Bounds along a uniform stretch of Li₂H₂⁶⁺ (line)

Two electrons move in the continuum around fixed nuclei: H(1), Li(1), Li(2) and H(2) lie on a line in that order, with spacing R. In atomic units Ĥ = h₁ + h₂ + 1/r₁₂ + 18.3333…/R, with h = −∇²/2 − 1/r_H(1) − 3/r_Li(1) − 3/r_Li(2) − 1/r_H(2), and the last term of Ĥ is the Coulomb energy among the centres. A third electron is also added, with its own h and repulsions. The point group is D∞h, of whose rotations about the z axis only multiples of 45° are used to sort the states. Enclose the lowest singlet, triplet, doublet and quartet at R = 0.8, 1.25 and 2, and the two-electron levels between those sizes.

Bounds are rounded outwards (lower ones down, upper ones up), with a²L rounded down and the tangents' coefficients up. Gaps come from the printed numbers.

Certified lower bounds on the lowest few levels of h are:

R | 1σg | 1σu | 2σg | 1πu
0.8 | −10.897 | −8.218 | −4.827 | −5.144
1.25 | −8.536 | −7.520 | −4.132 | −4.235
2 | −6.849 | −6.669 | −3.539 | −3.333

The electrons' repulsion is positive, so filling those levels gives a lower bound, called bare. Bazley's bound restores part of the repulsion, by the Cauchy–Schwarz inequality 1/r₁₂ ≥ (Q r₁₂ Q)⁻¹ on a set Q of orbital pairs. Correlated Gaussians give the upper bound. If that lies below Bazley's bound ρ on the next level of the same symmetry (or a later one, if several are treated together), their residual, weighted by the inverse kinetic energy, gives a third lower bound (Temple and Lehmann). The lowest singlet has no node and so is totally symmetric, while for other spins the lower bounds are taken over every symmetry and Gaussians are tried in the likeliest. The leading configurations' weights are uncertified. These first tables omit the Coulomb energy among the centres, and give in brackets the gap to the upper bound as a share of the trial function's mean electron repulsion W.

R | lowest singlet found | W | bare | Bazley | ρ | best enclosure
0.8 | ¹Σg⁺ (1σg)² 98% | 1.576 | −21.794 | −20.212 (6.4%) | −15.154 | [−20.11040862, −20.11040417] (0.00028%)
1.25 | ¹Σg⁺ (1σg)² 93%, (1σu)² 5% | 1.079 | −17.072 | −15.897 (5.2%) | −13.77 | [−15.84044343, −15.84043480] (0.00080%)
2 | ¹Σg⁺ (1σg)² 64%, (1σu)² 35% | 0.533 | −13.698 | −13.039 (2.0%) | −11.912 | [−13.0286064, −13.0285700] (0.0068%)

R | lowest triplet found | W | bare | Bazley | ρ | best enclosure
0.8 | ³Σu⁺ 1σg 1σu over 99% | 1.035 | −19.115 | −18.081 (2.5%) | −14.103 | [−18.05532785, −18.05531820] (0.00093%)
1.25 | ³Σu⁺ 1σg 1σu over 99% | 0.780 | −16.056 | −15.274 (2.0%) | −11.679 | [−15.25861522, −15.25861105] (0.00053%)
2 | ³Σu⁺ 1σg 1σu over 99% | 0.507 | −13.518 | −13.009 (1.5%) | −9.605 | [−13.00130516, −13.00129833] (0.0013%)

R | lowest doublet found | W | bare | Bazley | ρ | best enclosure
0.8 | ²Σu⁺ | 3.939 | −30.012 | −26.036 (5.4%) | −22.706 | [−25.8354, −25.8219] (0.34%)
1.25 | ²Σu⁺ | 3.214 | −24.592 | −21.371 (5.8%) | −18.445 | [−21.19377, −21.18462] (0.28%)
2 | ²Σu⁺ | 2.569 | −20.367 | −17.789 (6.0%) | −15.226 | [−17.64047, −17.63524] (0.20%)

R | lowest quartet found | W | bare | Bazley | ρ | best enclosure
0.8 | ⁴Πg | 2.743 | −24.259 | −21.423 (2.2%) | −19.735 | [−21.3804, −21.3625] (0.65%)
1.25 | ⁴Σu⁺ | 2.015 | −20.291 | −18.099 (2.2%) | −17.507 | [−18.099, −18.0550] (2.2%)
2 | ⁴Σu⁺ | 1.552 | −17.057 | −15.274 (1.8%) | −15.075 | [−15.274, −15.246] (1.8%)

R | triplet − singlet with Bazley's bounds | with the best
0.8 | [2.02940417, 2.15668180] | [2.05507632, 2.05509042]
1.25 | [0.56643480, 0.63838895] | [0.58181958, 0.58183238]
2 | [0.0195700, 0.03770167] | [0.02726484, 0.02730807]

Scaling lengths by R turns R²Ĥ into a kinetic energy plus R times a fixed potential, so for the total energy R²E is concave. At each size a, adding the centres' unrounded energy gives totals L ≤ E ≤ U. Chords of a²L bound R²E from below, and the trial function, of kinetic energy T, gives the tangent a²T + a(U − T)R from above. U is raised by 0.0001, which covers the rounding of T for R ≥ a/2.

a | singlet [L, U] | T | a²L | tangent | halfway to the next size
0.8 | [2.8062, 2.8064] | 9.0647 | 1.7959 | 5.8015 − 5.0066R | E(1.025) ∈ [−0.02, 0.64]
1.25 | [−1.1738, −1.1736] | 7.9064 | −1.8341 | 12.3538 − 11.3500R | E(1.625) ∈ [−3.28, −2.30]
2 | [−3.8620, −3.8618] | 8.8018 | −15.4480 | 35.2072 − 25.3272R | —

a | triplet [L, U] | T | a²L | tangent | halfway to the next size
0.8 | [4.8613, 4.8615] | 11.1417 | 3.1112 | 7.1307 − 5.0241R | E(1.025) ∈ [1.04, 1.87]
1.25 | [−0.5920, −0.5918] | 9.6626 | −0.9250 | 15.0979 − 12.8180R | E(1.625) ∈ [−3.08, −2.17]
2 | [−3.8347, −3.8345] | 9.0329 | −15.3388 | 36.1316 − 25.7348R | —